Choosing operators to bound an ionization energy: 6 electrons in 6 orbitals of disilene with its Si1–Si2 bond stretched to 3.50 Å

Disilene (H₄Si₂, SMILES [SiH2]=[SiH2], with its heavy atoms numbered from the left), with its Si1–Si2 bond stretched from 2.20 to 3.50 Å. Bond lengths in Å: Si1–H4 1.47. We keep 6 electrons in 6 delocalized RHF/def2-SVP orbitals, named by their main parts, and freeze the other 26. Filled in the mean field: 1 = σ(Si1–H4) + sp(Si1), 2 = σ(Si1–H4) − sp(Si2) − sp(Si1), 3 = σ(Si1–H4) + sp(Si2) − sp(Si1). Empty: 4 = p(Si1) − p(Si2), 5 = p(Si1) + p(Si2), 6 = σ*(Si1–H4).

Let a_p and b_p remove an up and a down electron from orbital p, and E_pq = a_p†a_q + b_p†b_q. Then H = Σ h_pq E_pq + ½ Σ (pq|rs) (E_pq E_rs − δ_qr E_ps) is defined by these rounded integrals, with h_pq = h_qp and (pq|rs) = (qp|rs) = (rs|pq). Any others are set to zero. That can drop small repulsion integrals. With that and the rounding, this H is only a model of the active space. Energies are in millihartree.
h11 = −2042, h22 = −1611, h33 = −1615, h44 = −1388, h55 = −1395, h66 = −1361, h12 = −28, h13 = 13, h14 = −16, h15 = −40, h16 = −43, h23 = −114, h24 = 75, h25 = 13, h26 = 25, h34 = −51, h35 = 79, h36 = 53, h45 = −171, h46 = 15, h56 = −31
(11|11) = 511, (11|22) = 215, (11|33) = 289, (11|44) = 234, (11|55) = 244, (11|66) = 455, (22|22) = 343, (22|33) = 267, (22|44) = 261, (22|55) = 269, (22|66) = 212, (33|33) = 311, (33|44) = 255, (33|55) = 255, (33|66) = 289, (44|44) = 263, (44|55) = 263, (44|66) = 230, (55|55) = 277, (55|66) = 239, (66|66) = 448
(12|12) = 31, (13|13) = 48, (14|14) = 20, (15|15) = 22, (16|16) = 88, (23|23) = 83, (24|24) = 31, (25|25) = 31, (26|26) = 19, (34|34) = 38, (35|35) = 22, (36|36) = 42, (45|45) = 100, (46|46) = 12, (56|56) = 14
(11|12) = 66, (11|13) = 45, (11|16) = −25, (11|23) = 83, (11|24) = −14, (11|25) = −22, (11|26) = −35, (11|34) = 36, (11|35) = −22, (11|36) = −60, (11|45) = 92, (11|46) = −13, (11|56) = 22, (22|12) = −25, (22|14) = 12, (22|23) = −54, (22|25) = 24, (22|34) = −26, (22|35) = −22, (22|45) = −38, (33|13) = −30, (33|23) = 34, (33|34) = 20, (33|35) = −15, (33|36) = 13, (33|45) = 36, (44|12) = −13, (44|13) = −18, (44|16) = 23, (55|12) = −14, (55|13) = −16, (55|15) = 13, (55|16) = 24, (55|24) = −17, (55|35) = −18, (66|12) = 54, (66|13) = 36, (66|16) = −43, (66|23) = 82, (66|24) = −14, (66|25) = −21, (66|26) = −28, (66|34) = 36, (66|35) = −21, (66|36) = −46, (66|45) = 87, (66|46) = −12, (66|56) = 17
(12|13) = 32, (12|16) = −25, (12|23) = 14, (12|26) = −15, (12|36) = −24, (12|45) = 14, (13|16) = −39, (13|26) = −20, (13|36) = −26, (14|15) = 17, (14|34) = −14, (14|46) = 12, (16|26) = 25, (16|36) = 27, (16|45) = 16, (23|24) = −17, (23|25) = −18, (23|34) = 37, (23|45) = 66, (24|25) = −14, (24|35) = 19, (25|45) = −25, (26|36) = 26, (34|45) = 35

Let E₁ be the lowest energy of this finite-basis H for 6 electrons with total spin 0 (sector 1), and E₂ that for 5 electrons with total spin 1/2 (sector 2), in the same orbitals. To bound E₂ − E₁ we need both energies from both sides. ⟨H⟩ is linear in the moments γ_pq = ⟨E_pq⟩ and Γ(pq|rs) = ⟨E_pq E_rs⟩ − δ_qr γ_ps, the spin-free one- and two-electron reduced density matrices (RDMs). As H is real, we can take the state to be real, with γ_pq = γ_qp and Γ(pq|rs) = Γ(rs|pq) = Γ(qp|sr). Minimizing ⟨H⟩ over all values of the moments that meet a chosen set of necessary conditions is a semidefinite program, and gives a lower bound (the variational 2-RDM method, or bootstrap).

Our operators are the excitations E_pq, the triplet excitations M_pq = √6 b_p†a_q, the singlet pairs S_pq = b_q a_p + b_p a_q, the triplet pairs T_pq = √6 a_q a_p, the hole pairs S† and T†, and c_p = √2 a_p and c†. The square roots only clear fractions. Averaging a state over all directions of its spin leaves γ and Γ unchanged, so we always do so, for trial states too. Then γ and Γ determine the averages of our operators' products. Normal ordering gives
⟨M_pq†M_rs⟩ = 3δ_pr γ_qs − Γ(qp|rs) − 2Γ(qs|rp)
⟨S_pq†S_rs⟩ = Γ(pr|qs) + Γ(ps|qr)

The N-representability conditions that we impose are:
- Sum rules, two for the number of electrons and one for the total spin: in sector 1, Σ γ_pp = 6, Σ_r Γ(pq|rr) = 5γ_pq and Σ_r Γ(pr|rq) = −γ_pq, and in sector 2, Σ γ_pp = 5, Σ_r Γ(pq|rr) = 4γ_pq and Σ Γ(pq|qp) = −4.
- Box bounds: 0 ≤ γ_pp ≤ 2, 0 ≤ Γ(pp|qq) ≤ 4, and any other γ is within ±1 and Γ within ±2.
- ⟨A†A⟩ ≥ 0 for each single operator A above.
- The square O†O has ⟨O†O⟩ ≥ 0 for every real combination O of the operators in a chosen basis, so that their moment matrix ⟨A†B⟩ is positive semidefinite. It has a block for each type of operator, and the constant 1 counts as type E. Complete blocks give the P (S, T), Q (S†, T†) and G (E, M) conditions.

This H is small enough to diagonalize, so we do that first. To make a trial state for each sector, we take the main kets of its exact lowest state, and optimize and round their amplitudes. Each trial state, which we don't normalize, gives an upper bound. In its kets, pq creates the singlet pair a_p†b_q† + a_q†b_p†, pp creates a_p†b_p†, and a lone p creates a_p†.
ψ₁ = 100|11 22 33⟩ − 16|11 22 44⟩ − 8|11 33 55⟩ + 8|15 22 33⟩ − 7|11 24 35⟩ + 6|11 22 35⟩ − 6|11 24 33⟩ − 6|22 33 66⟩ − 4|11 22 66⟩ + 4|16 22 33⟩ − 3|11 22 34⟩ − 3|11 23 44⟩ + 3|11 26 33⟩ + 3|11 33 45⟩ + 3|13 22 66⟩ + 2|11 22 36⟩ + 2|11 23 66⟩ − 2|11 33 44⟩ + 2|11 44 55⟩ + 2|12 33 66⟩ − 2|22 33 44⟩ − 2|22 33 45⟩ − |11 22 45⟩ + |11 23 55⟩ − |11 33 66⟩ − |13 22 44⟩ − |14 22 33⟩ + |14 25 33⟩ − |15 22 44⟩ − |22 33 55⟩ + |22 44 66⟩
Its energy is U₁ ≈ −6651.468, and its correlation energy, counted from the determinant of its most occupied natural orbitals, is 31. The orbitals hold 1.97, 1.95, 1.92, 0.08, 0.05 and 0.02 electrons, each rounded separately.

ψ₂ = 100|11 22 3⟩ + 19|11 34 2⟩ + 9|11 22 4⟩ + 8|15 22 3⟩ + 7|11 23 4⟩ + 7|16 22 3⟩ + 6|11 22 5⟩ − 6|11 44 3⟩ − 6|11 55 3⟩ − 6|22 66 3⟩ + 5|11 22 6⟩ − 5|11 33 4⟩ − 4|11 24 5⟩ − 4|11 33 5⟩ + 4|22 33 1⟩ − 4|22 33 6⟩ + 3|11 26 3⟩ + 3|13 22 6⟩ − 2|11 35 4⟩ + 2|11 66 2⟩ + 2|12 66 3⟩ + 2|14 33 2⟩ − 2|22 44 1⟩ − 2|22 44 3⟩ − 2|22 45 3⟩ − 2|22 55 3⟩ + 2|22 66 1⟩ − 2|26 33 1⟩ − |11 66 3⟩ + |15 34 2⟩ + |24 36 1⟩ − |34 66 2⟩
Its energy is U₂ ≈ −6336.293, and its correlation energy, counted from the determinant of its most occupied natural orbitals, is 29. The orbitals hold 1.96, 1.92, 0.99, 0.07, 0.03 and 0.02 electrons, each rounded separately. We also solve each sector with complete blocks beforehand, and use those bounds and the exact energies to decide when to stop.

Each sector's gap is its U minus its lower bound, a gain is a rise of that bound, and the window on E₂ − E₁ is the sum of the two gaps. We use one basis for both sectors. We start with these operators in the basis:
Complete blocks: E, S†, T
The bounds are then −6667.74 and −6370.9.

At each step we look for single operators or groups of up to three that would rule out either sector's minimizer, and shortlist them by cheap estimates that use the trial states. We try each candidate by solving both sectors again, and keep the one that narrows the window most per operator. Those that we show or work through are picked afterwards: the winner, the best for each sector alone, and a sample that favours the better ones. We give each with the lowest eigenvalue that its block would have at each sector's minimizer. It can gain only where that is negative. Choices are made before rounding, and ties or very near ties are broken arbitrarily. Gains, losses and computed bounds follow from the rounded gaps, so a very small gain or loss shows as zero. Moments, matrix entries, weights and other diagnostics are each rounded from unrounded values, so they can disagree in the last digits, or show as zero when small. Numbers are computed in floating point unless they are called proved. Proved bounds are rounded outwards, and their differences come from the printed numbers. By the minimizer we mean the optimal moments, taken near their analytic centre if they aren't unique.

The dual solution is a certificate: it writes ⟨H⟩ as the bound plus nonnegative terms, such as weighted squares. A term's slack is its value in ψ, so the slacks add up to the gap and show where the bound, or ψ, falls short. In a tight certificate, an operator's square can therefore have a large weight only if the operator nearly annihilates ψ. A certificate's split into squares isn't unique, so squares that we quote in different places can come from different splits.

Step 1. The gaps are 16.27 and 34.6. We try 16 candidates, and show 8.
Sector 1. Slack in each block or other part of the certificate, leaving out any that rounds to zero: E 9.6, S† 6.1, T 0.6.
Sector 1. Terms with most slack, taking at most one from each block: the square of S11† + 0.66 S33† + 0.5 S23† + 0.38 S22† + … with weight 41 has 3.4; the square of E16 + 0.82 E36 + 0.79 E44 − 3.14 + … with weight 84 has 2.2.
Sector 1. The off-diagonal moments that lower the minimizer's energy most, relative to ψ₁, are Γ(11|23) = −0.04 (0.01 in ψ₁; coefficient 166 in ⟨H⟩, counting every term with this moment), Γ(16|16) = −0.21 (−0.11 in ψ₁; coefficient 88 in ⟨H⟩) and γ24 = −0.17 (−0.13 in ψ₁; coefficient 150 in ⟨H⟩).
The minimizer in sector 2 has Γ(11|11) = 1.962 (1.941 in ψ₂), Γ(11|15) = 0.22 (0.15 in ψ₂; coefficient 0 in ⟨H⟩), γ11 = 1.962, Γ(11|55) = 0.20 and Γ(15|51) = −0.05. For O = M11 + 0.1 M51,
⟨O†O⟩ = [3γ11 − 3Γ(11|11)] + 0.01[3γ11 − 2Γ(11|55) − Γ(15|51)] − 0.6Γ(11|15) = 0.000 + 0.055 − 0.132 = −0.077, against 0.038 in ψ₂.
add | eigenvalue in sector 1 | in sector 2 | gain in sector 1 | in sector 2
M11, M51 | −0.022 | −0.080 | 0.32 | 2.3
M16, M61 | −0.0020 | −0.050 | 0.01 | 0.9
S11, S33, S66 | −0.058 | −0.20 | 0.49 | 1.6
S11, S35, S66 | −0.033 | −0.048 | 0.24 | 1.0
S22, S55, S66 | −0.0031 | −0.14 | 0.00 | 0.9
S33, S44 | 0.040 | −0.30 | 0.00 | 1.3
S33, S44, S66 | −0.10 | −0.35 | 0.22 | 2.0
T14†, T34†, T45† | 0.031 | −0.084 | 0.00 | 0.8
We keep M11 and M51. To see why M11 and M51 go together, note that M11|15 22 3⟩ = −M51|11 22 3⟩. These kets have amplitudes 8 and 100 in ψ₂, so they cancel in M11 + 0.08 M51. Its square averages to 0.035 in ψ₂, against 0.069 for M11 alone. The new certificate in sector 2 has M51 in the square of M11 + 0.09 M51, with weight 40.

Step 2. The gaps are 15.95 and 32.3. We try 26 candidates, and show 9.
Sector 2. Slack by part: box bounds 0.2, single operators 0.2, E 21.3, M 1.5, S† 8.3, T 0.8.
Sector 2. Terms with most slack: the square of E45 + 0.97 E23 + 0.89 E54 + 0.73 E34 + … with weight 51 has 7; the square of S11† + 0.66 S22† + 0.51 S33† + 0.29 S16† + … with weight 31 has 5.
The minimizer in sector 2 has Γ(12|61) = −0.028 (−0.048 in ψ₂; coefficient −50 in ⟨H⟩) and γ11 = 1.953 (1.964 in ψ₂). For A = M11, B = M26 and C = M51,
⟨A†A⟩ = 3γ11 − 3Γ(11|11) = 0.045
⟨A†B⟩ = −Γ(11|26) − 2Γ(12|61) = −0.015, ⟨B†B⟩ = 3γ66 − 2Γ(22|66) − Γ(26|62) = 0.023
⟨A†C⟩ = −3Γ(11|15) = −0.501, ⟨B†C⟩ = −Γ(15|26) − 2Γ(16|25) = −0.01, ⟨C†C⟩ = 3γ11 − 2Γ(11|55) − Γ(15|51) = 5.56
So O = A + 0.5B + 0.1C has ⟨O†O⟩ = −0.010, against 0.034 in ψ₂.
add | eigenvalue 1 | eigenvalue 2 | gain 1 | gain 2
M16 | −0.0086 | −0.034 | 0.23 | 1.1
M23 | −0.0010 | −0.00086 | 0.03 | 0.1
M26 | −0.0024 | −0.0083 | 0.06 | 0.1
M35 | −0.00025 | −0.0030 | 0.01 | 0.1
M45 | −0.00072 | −0.0048 | 0.02 | 0.1
M54 | −0.000025 | −0.0027 | 0.00 | 0.1
M61 | −0.011 | −0.020 | 0.36 | 0.7
M66 | −0.0055 | −0.019 | 0.14 | 0.6
S22, S55 | 0.068 | −0.093 | 0.00 | 0.7
We keep M16. Since M16 takes an electron from the nearly empty σ*(Si1–H4), it nearly annihilates ψ₂, and its square averages to only 0.032 there. The new certificate in sector 2 has M16 in the square of M11 + 0.52 M16 + 0.09 M51, with weight 37.

Step 3. The gaps are 15.72 and 31.2. We try 27 candidates, and show 8.
The minimizer in sector 2 has Γ(34|34) = −0.14 (0.00 in ψ₂; coefficient 38 in ⟨H⟩), Γ(36|36) = −0.10 (0.00 in ψ₂; coefficient 42 in ⟨H⟩), Γ(33|33) = 0.00, Γ(44|44) = 0, Γ(46|46) = 0.01 and Γ(66|66) = 0. For O = S33 + 0.8 S44 + 0.6 S66,
⟨O†O⟩ = 2Γ(33|33) + 1.28Γ(44|44) + 0.72Γ(66|66) + 3.2Γ(34|34) + 2.4Γ(36|36) + 1.92Γ(46|46) = 0.00 + 0.00 + 0.00 − 0.45 − 0.24 + 0.02 = −0.67, against 0.053 in ψ₂.
add | eigenvalue 1 | eigenvalue 2 | gain 1 | gain 2
M12 | −0.00091 | −0.011 | 0.02 | 0.1
M14 | −0.00046 | −0.0013 | 0.02 | 0.0
M24 | −0.000051 | −0.0022 | 0.00 | 0.0
M26 | −0.0021 | −0.011 | 0.05 | 0.1
M55 | −0.0027 | −0.00010 | 0.05 | 0.0
M61 | −0.0064 | −0.020 | 0.13 | 0.1
S33, S44 | 0.042 | −0.28 | 0.00 | 1.2
S33, S44, S66 | −0.088 | −0.34 | 0.21 | 1.8
We keep S33, S44 and S66.

Step 4. The gaps are 15.51 and 29.36. We try 30 candidates, and show 8.
The minimizer in sector 1 has Γ(56|56) = −0.016 (0.003 in ψ₁; coefficient 14 in ⟨H⟩), Γ(16|16) = −0.186 (−0.11 in ψ₁; coefficient 88 in ⟨H⟩), Γ(25|25) = −0.26 (−0.15 in ψ₁; coefficient 31 in ⟨H⟩), Γ(11|11) = 1.94, Γ(12|12) = 0.01, Γ(15|15) = −0.05, Γ(22|22) = 1.90, Γ(26|26) = −0.036, Γ(55|55) = 0.071 and Γ(66|66) = 0.019. For O = S66 + 0.6 S55 + 0.1 S11 + 0.1 S22,
⟨O†O⟩ = 2Γ(66|66) + 0.72Γ(55|55) + 0.02Γ(11|11) + 0.02Γ(22|22) + 2.4Γ(56|56) + 0.4Γ(16|16) + 0.4Γ(26|26) + 0.24Γ(15|15) + 0.24Γ(25|25) + 0.04Γ(12|12) = 0.166 (diagonal) − 0.201 (cross terms) = −0.035, against 0.034 in ψ₁.
add | eigenvalue 1 | eigenvalue 2 | gain 1 | gain 2
M33 | −0.0017 | −0.010 | 0.03 | 0.29
M46 | −0.0027 | −0.00071 | 0.05 | 0.01
M66 | −0.0040 | −0.0057 | 0.07 | 0.13
S11 | −0.035 | −0.040 | 0.33 | 0.63
S11, S22, S55 | −0.076 | −0.26 | 0.55 | 2.57
S11, S23 | −0.055 | −0.085 | 0.57 | 1.20
S22, S55 | −0.045 | −0.25 | 0.15 | 1.77
S24 | −0.000024 | −0.036 | 0.00 | 0.27
We keep S11, S22 and S55. Note that S66|22 66 3⟩ = S11|11 22 3⟩. These kets have amplitudes −6 and 100 in ψ₂, so they cancel in S66 + 0.06 S11. Its square averages to 0.0066 in ψ₂, against 0.020 for S66 alone. The new certificate in sector 2 has S11 in the square of S66 + 0.4 S55 + 0.29 S33 + 0.11 S11 + …, with weight 16.

Step 5. The gaps are 14.96 and 26.79. We try 29 candidates, and show 9.
The minimizer in sector 2 has Γ(26|36) = −0.12 (−0.02 in ψ₂; coefficient 52 in ⟨H⟩) and Γ(24|35) = −0.16 (−0.07 in ψ₂; coefficient 38 in ⟨H⟩). For A = S66, B = S45, C = S34 and D = S23,
⟨A†A⟩ = 2Γ(66|66) = 0.04
⟨A†B⟩ = 2Γ(46|56) = 0.00, ⟨B†B⟩ = Γ(44|55) + Γ(45|54) = 0
⟨A†C⟩ = 2Γ(36|46) = 0.03, ⟨B†C⟩ = Γ(34|45) + Γ(35|44) = −0.03, ⟨C†C⟩ = Γ(33|44) + Γ(34|43) = 0.17
⟨A†D⟩ = 2Γ(26|36) = −0.23, ⟨B†D⟩ = Γ(24|35) + Γ(25|34) = −0.08, ⟨C†D⟩ = Γ(23|34) + Γ(24|33) = −0.32, ⟨D†D⟩ = Γ(22|33) + Γ(23|32) = 0.83
So O = A + 0.9B + 0.8C + 0.6D has ⟨O†O⟩ = −0.22, against 0.11 in ψ₂.
add | eigenvalue 1 | eigenvalue 2 | gain 1 | gain 2
M33, M34, M55 | −0.029 | −0.011 | 0.17 | 0.30
M33, M55 | −0.022 | −0.011 | 0.12 | 0.29
S23 | −0.028 | −0.063 | 0.31 | 0.67
S23, S34, S45 | −0.070 | −0.11 | 1.11 | 2.08
S34 | −0.017 | −0.020 | 0.08 | 0.11
S35 | −0.035 | −0.058 | 0.08 | 0.51
S36 | −0.00077 | −0.030 | 0.00 | 0.22
S45 | −0.052 | −0.035 | 0.38 | 0.19
S46 | −0.020 | −0.022 | 0.13 | 0.09
We keep S23, S34 and S45. Note that S34|11 34 2⟩ = −2 S23|11 22 3⟩ and S34|11 23 4⟩ = S23|11 22 3⟩. In ψ₂, |11 34 2⟩, |11 23 4⟩ and |11 22 3⟩ have amplitudes 19, 7 and 100, so they cancel in S34 + 0.31 S23. Its square averages to 0.0066 in ψ₂, against 0.094 for S34 alone. The new certificate in sector 2 has S23 in the square of S45 + 0.66 S66 + 0.65 S34 + 0.35 S23 + …, with weight 16, and its cross terms with S23 supply 15 of the coefficient 52 of Γ(26|36) in ⟨H⟩.

Step 6. The gaps are 13.85 and 24.71. We try 27 candidates, and show 5.
The minimizer in sector 2 has Γ(25|43) = −0.06 (−0.01 in ψ₂; coefficient 0 in ⟨H⟩) and Γ(23|45) = −0.04 (0.00 in ψ₂; coefficient 132 in ⟨H⟩). For A = S35, B = S24 and C = S14,
⟨A†A⟩ = Γ(33|55) + Γ(35|53) = 0
⟨A†B⟩ = Γ(23|45) + Γ(25|43) = −0.10, ⟨B†B⟩ = Γ(22|44) + Γ(24|42) = 0.05
⟨A†C⟩ = Γ(13|45) + Γ(15|43) = −0.06, ⟨B†C⟩ = Γ(12|44) + Γ(14|42) = 0.01, ⟨C†C⟩ = Γ(11|44) + Γ(14|41) = 0.15
So O = A + 0.7B + 0.2C has ⟨O†O⟩ = −0.13, against 0.037 in ψ₂.
add | eigenvalue 1 | eigenvalue 2 | gain 1 | gain 2
M15, M25, M34 | −0.00036 | −0.076 | 0.01 | 0.45
M33 | −0.0010 | −0.011 | 0.02 | 0.33
M66 | −0.019 | −0.031 | 0.33 | 0.42
S14, S24, S35 | −0.020 | −0.13 | 0.26 | 2.82
S24, S35 | −0.020 | −0.12 | 0.23 | 2.32
We keep S24 and S35. Note that S24|11 34 2⟩ = −0.5 S22|11 22 3⟩ and S24|11 23 4⟩ = −0.5 S22|11 22 3⟩. In ψ₂, |11 34 2⟩, |11 23 4⟩ and |11 22 3⟩ have amplitudes 19, 7 and 100, so they cancel in S24 + 0.13 S22. Its square averages to 0.015 in ψ₂, against 0.077 for S24 alone. The new certificate in sector 2 has S24 in the square of S24 + 0.86 S35 + 0.32 S33 + 0.15 S22 + …, with weight 20, and its cross terms with S24 supply 34 of the coefficient 132 of Γ(23|45) in ⟨H⟩.

Step 7. The gaps are 13.62 and 22.39. We try 27 candidates, and show 9.
The minimizer in sector 2 has Γ(24|54) = −0.018 (0.000 in ψ₂; coefficient 0 in ⟨H⟩), Γ(25|52) = −0.041 (−0.018 in ψ₂; coefficient 31 in ⟨H⟩), Γ(24|53) = −0.028 (−0.008 in ψ₂; coefficient 38 in ⟨H⟩), Γ(22|55) = 0.050, Γ(23|54) = −0.020, Γ(33|44) = 0.09, Γ(34|43) = 0.03, Γ(34|44) = −0.009 and Γ(44|44) = 0.031. For O = S25 + 0.5 S44 + 0.4 S34,
⟨O†O⟩ = [Γ(22|55) + Γ(25|52)] + 0.5Γ(44|44) + 0.16[Γ(33|44) + Γ(34|43)] + 2Γ(24|54) + 0.8[Γ(23|54) + Γ(24|53)] + 0.8Γ(34|44) = 0.009 + 0.016 + 0.019 − 0.036 − 0.038 − 0.007 = −0.037, against 0.022 in ψ₂.
add | eigenvalue 1 | eigenvalue 2 | gain 1 | gain 2
M13, M54, M66 | −0.025 | −0.056 | 0.47 | 0.80
M22 | −0.000036 | −0.010 | 0.00 | 0.23
M45, M65, M66 | −0.028 | −0.054 | 0.42 | 0.85
M56, M65, M66 | −0.040 | −0.060 | 0.42 | 0.64
M66 | −0.021 | −0.036 | 0.39 | 0.59
S13 | −0.0058 | −0.058 | 0.10 | 0.58
S25 | −0.0026 | −0.062 | 0.01 | 1.44
S26 | −0.0070 | −0.018 | 0.05 | 0.15
S56 | −0.026 | −0.033 | 0.12 | 0.24
We keep S25. Since S25 takes an electron from the nearly empty p(Si1) + p(Si2), it nearly annihilates ψ₂, and its square averages to only 0.018 there. The new certificate in sector 2 has S25 in the square of S25 − 0.63 S24 + 0.46 S34 − 0.3 S45 + …, with weight 24, and its cross terms with S25 supply −30 of the coefficient −76 of Γ(22|45) in ⟨H⟩.

Step 8. The gaps are 13.61 and 20.95. We try 27 candidates, and show 6.
The minimizer in sector 2 has Γ(25|53) = −0.015 (−0.001 in ψ₂; coefficient 0 in ⟨H⟩) and Γ(25|52) = −0.031 (−0.018 in ψ₂; coefficient 31 in ⟨H⟩). For A = S25, B = S35 and C = S12,
⟨A†A⟩ = Γ(22|55) + Γ(25|52) = 0.0231
⟨A†B⟩ = Γ(23|55) + Γ(25|53) = −0.0120, ⟨B†B⟩ = Γ(33|55) + Γ(35|53) = 0.041
⟨A†C⟩ = Γ(12|25) + Γ(15|22) = 0.183, ⟨B†C⟩ = Γ(13|25) + Γ(15|23) = 0.100, ⟨C†C⟩ = Γ(11|22) + Γ(12|21) = 1.83
So O = A + 0.5B − 0.1C has ⟨O†O⟩ = −0.0070, against 0.010 in ψ₂.
add | eigenvalue 1 | eigenvalue 2 | gain 1 | gain 2
M12, M45, M66 | −0.024 | −0.053 | 0.49 | 0.94
M55 | −0.0027 | −0.00019 | 0.05 | 0.00
M66 | −0.021 | −0.035 | 0.41 | 0.57
S12 | −0.013 | −0.038 | 0.22 | 0.88
S13 | −0.0062 | −0.071 | 0.12 | 0.89
S26 | −0.0074 | −0.022 | 0.06 | 0.16
We keep S12. Note that S25|15 22 3⟩ = S12|11 22 3⟩. These kets have amplitudes 8 and 100 in ψ₂, so they cancel in S25 − 0.08 S12. Its square averages to 0.0069 in ψ₂, against 0.018 for S25 alone.

Step 9. The gaps are 13.39 and 20.07. We try 26 candidates, and show 9.
Sector 2. Terms with most slack: the square of E45 + 0.93 E23 + 0.79 E34 + 0.72 E11 + … with weight 46 has 4.5; the square of S11† + 0.36 S22† + 0.33 S16† + 0.26 S12† + … with weight 57 has 1.5.
The minimizer in sector 2 has Γ(16|66) = 0.0049 (−0.008 in ψ₂; coefficient −86 in ⟨H⟩), Γ(16|16) = −0.186 (−0.11 in ψ₂; coefficient 88 in ⟨H⟩), Γ(11|11) = 1.93, Γ(11|16) = 0.092, Γ(11|66) = 0.018, Γ(16|61) = 0.008 and Γ(66|66) = 0.0305. For O = S16 − 0.9 S66 − 0.13 S11,
⟨O†O⟩ = [Γ(11|66) + Γ(16|61)] + 1.62Γ(66|66) + 0.0338Γ(11|11) − 3.6Γ(16|66) − 0.52Γ(11|16) + 0.468Γ(16|16) = 0.0260 + 0.0494 + 0.0652 − 0.0176 − 0.0478 − 0.0870 = −0.0118, against 0.023 in ψ₂.
add | eigenvalue 1 | eigenvalue 2 | gain 1 | gain 2
M12, M65, M66 | −0.035 | −0.063 | 0.61 | 0.77
M44 | −0.0070 | −0.0022 | 0.08 | 0.03
M45 | −0.00040 | −0.0038 | 0.01 | 0.09
M55 | −0.0025 | −0.000018 | 0.05 | 0.00
M61 | −0.0085 | −0.0082 | 0.17 | 0.02
M66 | −0.023 | −0.036 | 0.54 | 0.56
S13 | −0.0089 | −0.053 | 0.19 | 0.67
S13, S36, S56 | −0.044 | −0.081 | 0.52 | 1.50
S16 | −0.022 | −0.028 | 0.48 | 0.64
We keep S16. The new certificate in sector 2 has S16 in the square of S66 − 0.87 S16 + 0.29 S45 − 0.2 S44 + …, with weight 21, and its cross terms with S16 supply −72 of the coefficient −86 of Γ(16|66) in ⟨H⟩.

Step 10. The gaps are 12.91 and 19.43. We try 28 candidates, and show 9.
The minimizer in sector 2 has Γ(45|65) = 0.011 (0.000 in ψ₂; coefficient 0 in ⟨H⟩) and Γ(46|64) = −0.023 (0.000 in ψ₂; coefficient 12 in ⟨H⟩). For A = S46, B = S55 and C = S24,
⟨A†A⟩ = Γ(44|66) + Γ(46|64) = 0
⟨A†B⟩ = 2Γ(45|65) = 0.022, ⟨B†B⟩ = 2Γ(55|55) = 0.049
⟨A†C⟩ = Γ(24|46) + Γ(26|44) = 0.003, ⟨B†C⟩ = 2Γ(25|45) = 0.065, ⟨C†C⟩ = Γ(22|44) + Γ(24|42) = 0.11
So O = A − 0.7B + 0.3C has ⟨O†O⟩ = −0.022, against 0.0026 in ψ₂.
add | eigenvalue 1 | eigenvalue 2 | gain 1 | gain 2
M13 | −0.0021 | −0.0022 | 0.05 | 0.04
M32 | −0.0013 | −0.0018 | 0.04 | 0.06
M46 | −0.0014 | −0.00014 | 0.04 | 0.01
M55, M56, M66 | −0.025 | −0.034 | 0.42 | 0.30
M61 | −0.0037 | −0.0020 | 0.11 | 0.01
M66 | −0.014 | −0.021 | 0.35 | 0.25
S13 | −0.010 | −0.056 | 0.25 | 0.92
S13, S56 | −0.037 | −0.064 | 0.42 | 1.30
S46 | −0.020 | −0.027 | 0.12 | 0.18
We keep S13. The new certificate in sector 2 has S13 in the square of S24 + 0.75 S16 + 0.62 S44 − 0.19 S13 + …, with weight 20, and its cross terms with S13 supply −10 of the coefficient −28 of Γ(14|34) in ⟨H⟩.

Step 11. The gaps are 12.66 and 18.51. We try 27 candidates, and show 10.
Sector 2. Slack by part: single operators 0.3, E 11.5, M 0.6, S 2.1, S† 3.2, T 0.8.
The minimizer in sector 2 has Γ(13|36) = 0.062 (0.00 in ψ₂; coefficient −52 in ⟨H⟩), Γ(14|34) = 0.083 (0.02 in ψ₂; coefficient −28 in ⟨H⟩), Γ(33|66) = 0.013 (0.021 in ψ₂), Γ(11|33) = 1.90, Γ(13|31) = −0.95, Γ(16|33) = 0.087, Γ(34|64) = −0.001, Γ(36|63) = 0.002 and Γ(44|44) = 0.036. For O = S36 + 0.4 S44 − 0.2 S13,
⟨O†O⟩ = [Γ(33|66) + Γ(36|63)] + 0.32Γ(44|44) + 0.04[Γ(11|33) + Γ(13|31)] + 1.6Γ(34|64) − 0.4[Γ(13|36) + Γ(16|33)] − 0.32Γ(14|34) = 0.015 + 0.012 + 0.038 − 0.002 − 0.060 − 0.027 = −0.024, against 0.017 in ψ₂.
add | eigenvalue 1 | eigenvalue 2 | gain 1 | gain 2
M13 | −0.0012 | −0.0022 | 0.02 | 0.04
M22 | −0.00010 | −0.0042 | 0.00 | 0.10
M32 | −0.0013 | −0.0018 | 0.03 | 0.05
M33, M55, M66 | −0.031 | −0.021 | 0.58 | 0.40
M65, M66 | −0.017 | −0.036 | 0.50 | 0.41
M66 | −0.014 | −0.020 | 0.48 | 0.28
S15 | −0.0018 | −0.015 | 0.03 | 0.15
S36 | −0.013 | −0.045 | 0.08 | 0.65
S46 | −0.023 | −0.033 | 0.16 | 0.30
S56 | −0.028 | −0.043 | 0.17 | 0.38
We keep M66, which flips the spin in σ*(Si1–H4). The new certificate in sector 1 has M66 in the square of M66 + 0.61 M11 − 0.21 M16 + 0.05 M51, with weight 38.

Step 12. The gaps are 12.18 and 18.23. We try 29 candidates, and show 7.
Sector 1. Slack by part: E 6.5, M 0.5, S 1.4, S† 3.4, T 0.4.
Sector 1. Terms with most slack: the square of E22 + 0.86 E44 + 0.82 E55 − 3.51 + … with weight 105 has 1.6; the square of S11† + 0.55 S33† + 0.43 S23† + 0.37 S22† + … with weight 41 has 1.4; the square of S66 − 0.26 S16 + 0.24 S44 + 0.16 S55 + … with weight 54 has 0.8.
Sector 2. Off the diagonal, the energy is lowered most by Γ(16|16) = −0.18 (−0.11 in ψ₂; coefficient 88 in ⟨H⟩), Γ(24|35) = −0.19 (−0.07 in ψ₂; coefficient 38 in ⟨H⟩), Γ(11|13) = −0.09 (−0.05 in ψ₂; coefficient 90 in ⟨H⟩) and Γ(45|54) = −0.04 (0.00 in ψ₂; coefficient 100 in ⟨H⟩).
The minimizer in sector 2 has Γ(66|66) = 0.028 (0.010 in ψ₂). For A = M66, B = M13 and C = M16,
⟨A†A⟩ = 3γ66 − 3Γ(66|66) = 0.0112
⟨A†B⟩ = −Γ(13|66) − 2Γ(16|63) = −0.026, ⟨B†B⟩ = 3γ33 − 2Γ(11|33) − Γ(13|31) = 0.066
⟨A†C⟩ = −3Γ(16|66) = 0.026, ⟨B†C⟩ = 3γ36 − 2Γ(11|36) − Γ(13|61) = −0.020, ⟨C†C⟩ = 3γ66 − 2Γ(11|66) − Γ(16|61) = 0.060
So O = A + 0.3B − 0.3C has ⟨O†O⟩ = −0.0051, against 0.026 in ψ₂.
add | eigenvalue 1 | eigenvalue 2 | gain 1 | gain 2
M13 | −0.0022 | −0.0063 | 0.06 | 0.10
M35 | −0.0018 | −0.0049 | 0.02 | 0.08
M56, M65 | −0.011 | −0.034 | 0.05 | 0.15
M62 | −0.0037 | −0.0016 | 0.15 | 0.05
S14 | −0.0014 | −0.018 | 0.02 | 0.27
S36 | −0.014 | −0.041 | 0.07 | 0.54
S56 | −0.022 | −0.035 | 0.13 | 0.31
We keep S36. The new certificate in sector 2 has S36 in the square of S36 − 0.35 S66 + 0.28 S44 − 0.2 S13 + …, with weight 21, and its cross terms with S36 supply −29 of the coefficient −92 of Γ(36|66) in ⟨H⟩.

Step 13. The gaps are 12.11 and 17.69. We try 29 candidates, and show 8.
The minimizer in sector 2 has Γ(45|65) = 0.012 (0.000 in ψ₂; coefficient 0 in ⟨H⟩) and Γ(46|64) = −0.020 (0.000 in ψ₂; coefficient 12 in ⟨H⟩). For A = S46, B = S55 and C = S24,
⟨A†A⟩ = Γ(44|66) + Γ(46|64) = 0
⟨A†B⟩ = 2Γ(45|65) = 0.024, ⟨B†B⟩ = 2Γ(55|55) = 0.046
⟨A†C⟩ = Γ(24|46) + Γ(26|44) = −0.004, ⟨B†C⟩ = 2Γ(25|45) = 0.062, ⟨C†C⟩ = Γ(22|44) + Γ(24|42) = 0.11
So O = A − 0.7B + 0.4C has ⟨O†O⟩ = −0.031, against 0.0040 in ψ₂.
add | eigenvalue 1 | eigenvalue 2 | gain 1 | gain 2
M22 | −0.0010 | −0.0038 | 0.01 | 0.08
M36, M46 | −0.020 | −0.020 | 0.26 | 0.31
M46, M56, M65 | −0.024 | −0.047 | 0.19 | 0.27
M61 | −0.0040 | −0.0020 | 0.05 | 0.04
S14 | −0.0014 | −0.019 | 0.02 | 0.30
S15 | −0.0020 | −0.014 | 0.03 | 0.18
S26 | −0.012 | −0.024 | 0.26 | 0.30
S46 | −0.023 | −0.032 | 0.22 | 0.38
We keep S46, which takes a singlet pair from p(Si1) − p(Si2) and σ*(Si1–H4).

Step 14. The gaps are 11.89 and 17.31. We try 25 candidates, and show 6.
The minimizer in sector 2 has Γ(66|66) = 0.026 (0.010 in ψ₂). For A = M66, B = M16 and C = M13,
⟨A†A⟩ = 3γ66 − 3Γ(66|66) = 0.0109
⟨A†B⟩ = −3Γ(16|66) = 0.0253, ⟨B†B⟩ = 3γ66 − 2Γ(11|66) − Γ(16|61) = 0.059
⟨A†C⟩ = −Γ(13|66) − 2Γ(16|63) = −0.0225, ⟨B†C⟩ = 3γ36 − 2Γ(11|36) − Γ(13|61) = −0.037, ⟨C†C⟩ = 3γ33 − 2Γ(11|33) − Γ(13|31) = 0.069
So O = A − 0.3B + 0.14C has ⟨O†O⟩ = −0.00081, against 0.025 in ψ₂.
add | eigenvalue 1 | eigenvalue 2 | gain 1 | gain 2
M13 | −0.0020 | −0.0063 | 0.06 | 0.13
M26, M56, M65 | −0.023 | −0.031 | 0.12 | 0.20
M33 | −0.0048 | −0.0046 | 0.06 | 0.11
M33, M44, M55 | −0.028 | −0.0047 | 0.14 | 0.14
S26 | −0.0085 | −0.023 | 0.17 | 0.28
S56 | −0.030 | −0.035 | 0.22 | 0.43
We keep S56, which takes a singlet pair from p(Si1) + p(Si2) and σ*(Si1–H4).

Step 15. The gaps are 11.67 and 16.88. We try 26 candidates, and show 7.
The minimizer in sector 2 has Γ(22|66) = 0.021 (0.040 in ψ₂) and Γ(24|66) = 0.005 (−0.003 in ψ₂; coefficient −28 in ⟨H⟩). For A = S26, B = S46 and C = S36,
⟨A†A⟩ = Γ(22|66) + Γ(26|62) = 0.009
⟨A†B⟩ = Γ(24|66) + Γ(26|64) = 0.0074, ⟨B†B⟩ = Γ(44|66) + Γ(46|64) = 0.004
⟨A†C⟩ = Γ(23|66) + Γ(26|63) = 0.016, ⟨B†C⟩ = Γ(34|66) + Γ(36|64) = −0.001, ⟨C†C⟩ = Γ(33|66) + Γ(36|63) = 0.029
So O = A − 0.8B − 0.5C has ⟨O†O⟩ = −0.010, against 0.027 in ψ₂.
add | eigenvalue 1 | eigenvalue 2 | gain 1 | gain 2
M12, M25, M61 | −0.0042 | −0.012 | 0.09 | 0.16
M24 | −0.0019 | −0.0011 | 0.03 | 0.02
M26 | −0.0031 | −0.0033 | 0.04 | 0.06
M33, M55 | −0.026 | −0.0048 | 0.18 | 0.13
M36 | −0.0046 | −0.010 | 0.13 | 0.17
S14 | −0.0091 | −0.019 | 0.07 | 0.33
S26 | −0.010 | −0.020 | 0.21 | 0.23
We keep S26. The new certificate in sector 2 has S26 in the square of S26 − 0.81 S66 − 0.71 S36 − 0.46 S35 + …, with weight 7.2, and its cross terms with S26 supply −23 of the coefficient −56 of Γ(26|66) in ⟨H⟩.

Step 16. The gaps are 11.46 and 16.65. We try 27 candidates, and show 6.
The minimizer in sector 2 has Γ(66|66) = 0.026 (0.010 in ψ₂) and γ11 = 1.947 (1.964 in ψ₂). For A = M66, B = M11, C = M21 and D = M51,
⟨A†A⟩ = 3γ66 − 3Γ(66|66) = 0.0097
⟨A†B⟩ = −Γ(11|66) − 2Γ(16|61) = −0.01312, ⟨B†B⟩ = 3γ11 − 3Γ(11|11) = 0.0648
⟨A†C⟩ = −Γ(12|66) − 2Γ(16|62) = −0.0169, ⟨B†C⟩ = −3Γ(11|12) = −0.010, ⟨C†C⟩ = 3γ11 − 2Γ(11|22) − Γ(12|21) = 0.33
⟨A†D⟩ = −Γ(15|66) − 2Γ(16|65) = 0.0010, ⟨B†D⟩ = −3Γ(11|15) = −0.518, ⟨C†D⟩ = −2Γ(11|25) − Γ(12|51) = −0.03, ⟨D†D⟩ = 3γ11 − 2Γ(11|55) − Γ(15|51) = 5.67
So O = A + 0.7B + 0.08C + 0.07D has ⟨O†O⟩ = −0.0018, against 0.037 in ψ₂.
add | eigenvalue 1 | eigenvalue 2 | gain 1 | gain 2
M12, M25, M33 | −0.0071 | −0.010 | 0.11 | 0.20
M21 | −0.000049 | −0.0015 | 0.00 | 0.02
M33, M35 | −0.0052 | −0.0068 | 0.04 | 0.16
M45 | −0.000015 | −0.0022 | 0.00 | 0.03
M62 | −0.0045 | −0.0014 | 0.21 | 0.02
S14 | −0.0090 | −0.018 | 0.08 | 0.33
We keep S14. The new certificate in sector 2 has S14 in the square of S46 − 0.95 S16 + 0.8 S35 + 0.51 S14 + …, with weight 10, and its cross terms with S14 supply 10 of the coefficient 24 of Γ(14|46) in ⟨H⟩.

Step 17. The gaps are 11.38 and 16.32. We try 28 candidates, and show 9.
The minimizer in sector 2 has γ11 = 1.948 (1.964 in ψ₂) and γ16 = 0.080 (0.091 in ψ₂; coefficient −86 in ⟨H⟩). For A = M11, B = M16, C = M51 and D = M31,
⟨A†A⟩ = 3γ11 − 3Γ(11|11) = 0.0629
⟨A†B⟩ = 3γ16 − 3Γ(11|16) = −0.033, ⟨B†B⟩ = 3γ66 − 2Γ(11|66) − Γ(16|61) = 0.060
⟨A†C⟩ = −3Γ(11|15) = −0.508, ⟨B†C⟩ = −3Γ(15|16) = 0.01, ⟨C†C⟩ = 3γ11 − 2Γ(11|55) − Γ(15|51) = 5.68
⟨A†D⟩ = −3Γ(11|13) = 0.260, ⟨B†D⟩ = −3Γ(13|16) = −0.10, ⟨C†D⟩ = −2Γ(11|35) − Γ(13|51) = −0.20, ⟨D†D⟩ = 3γ11 − 2Γ(11|33) − Γ(13|31) = 2.96
So O = A + 0.4B + 0.1C − 0.07D has ⟨O†O⟩ = −0.011, against 0.030 in ψ₂.
add | eigenvalue 1 | eigenvalue 2 | gain 1 | gain 2
M12, M13 | −0.0030 | −0.0057 | 0.09 | 0.11
M22, M44 | −0.019 | −0.0013 | 0.19 | 0.03
M24 | −0.0019 | −0.00032 | 0.04 | 0.01
M31 | −0.00038 | −0.012 | 0.02 | 0.26
M35 | −0.00013 | −0.0026 | 0.00 | 0.04
M36 | −0.0038 | −0.0083 | 0.12 | 0.15
M44 | −0.0087 | −0.000032 | 0.08 | 0.00
M61 | −0.0030 | −0.0018 | 0.01 | 0.02
M62 | −0.0045 | −0.0014 | 0.20 | 0.02
We keep M31. The new certificate in sector 2 has M31 in the square of M11 + 0.31 M16 + 0.31 M66 − 0.05 M31 + …, with weight 29.

With 25 operators added, the gaps are 11.36 and 16.06. We stop here to keep the program small. Complete blocks would leave 8.27 and 14.17.

The sum-of-squares certificate for the conditions that we chose, rounded to rational numbers and verified in exact arithmetic, proves E₁ ≥ −6662.84. These are some of its main squares:
weight | operator | slack
109 | E22 − 0.74 E45 + 0.74 E55 − 3.03 + … | 1.1
95 | E16 + 0.49 E36 + 0.31 E26 − 0.15 + … | 0.5
87 | S66 − 0.51 S16 − 0.21 S36 − 0.14 S26 + … | 0.8
80 | S11† + 0.27 S12† + 0.24 S13† + 0.2 S23† + … | 0.9

The sum-of-squares certificate for the conditions that we chose, rounded to rational numbers and verified in exact arithmetic, proves E₂ ≥ −6352.36. These are some of its main squares:
weight | operator | slack
160 | E16 + 0.37 E26 + 0.37 E36 − 0.21 + … | 1.1
88 | E11 + 0.74 E66 − 0.55 E36 − 1.82 + … | 1.7
67 | E23 − 0.58 E22 + 0.49 E45 + 1.02 + … | 2.6
44 | S24 + 0.68 S35 − 0.46 S25 − 0.2 S34 + … | 0.3

With the trial states, we have proved −6662.84 ≤ E₁ ≤ −6651.46 and −6352.36 ≤ E₂ ≤ −6336.29, and so 299.10 ≤ E₂ − E₁ ≤ 326.55. In particular, sector 1 is the lower. This holds for this rounded H, and is not a bound for the real molecule. Our earlier diagonalization gave E₂ − E₁ ≈ 314.53.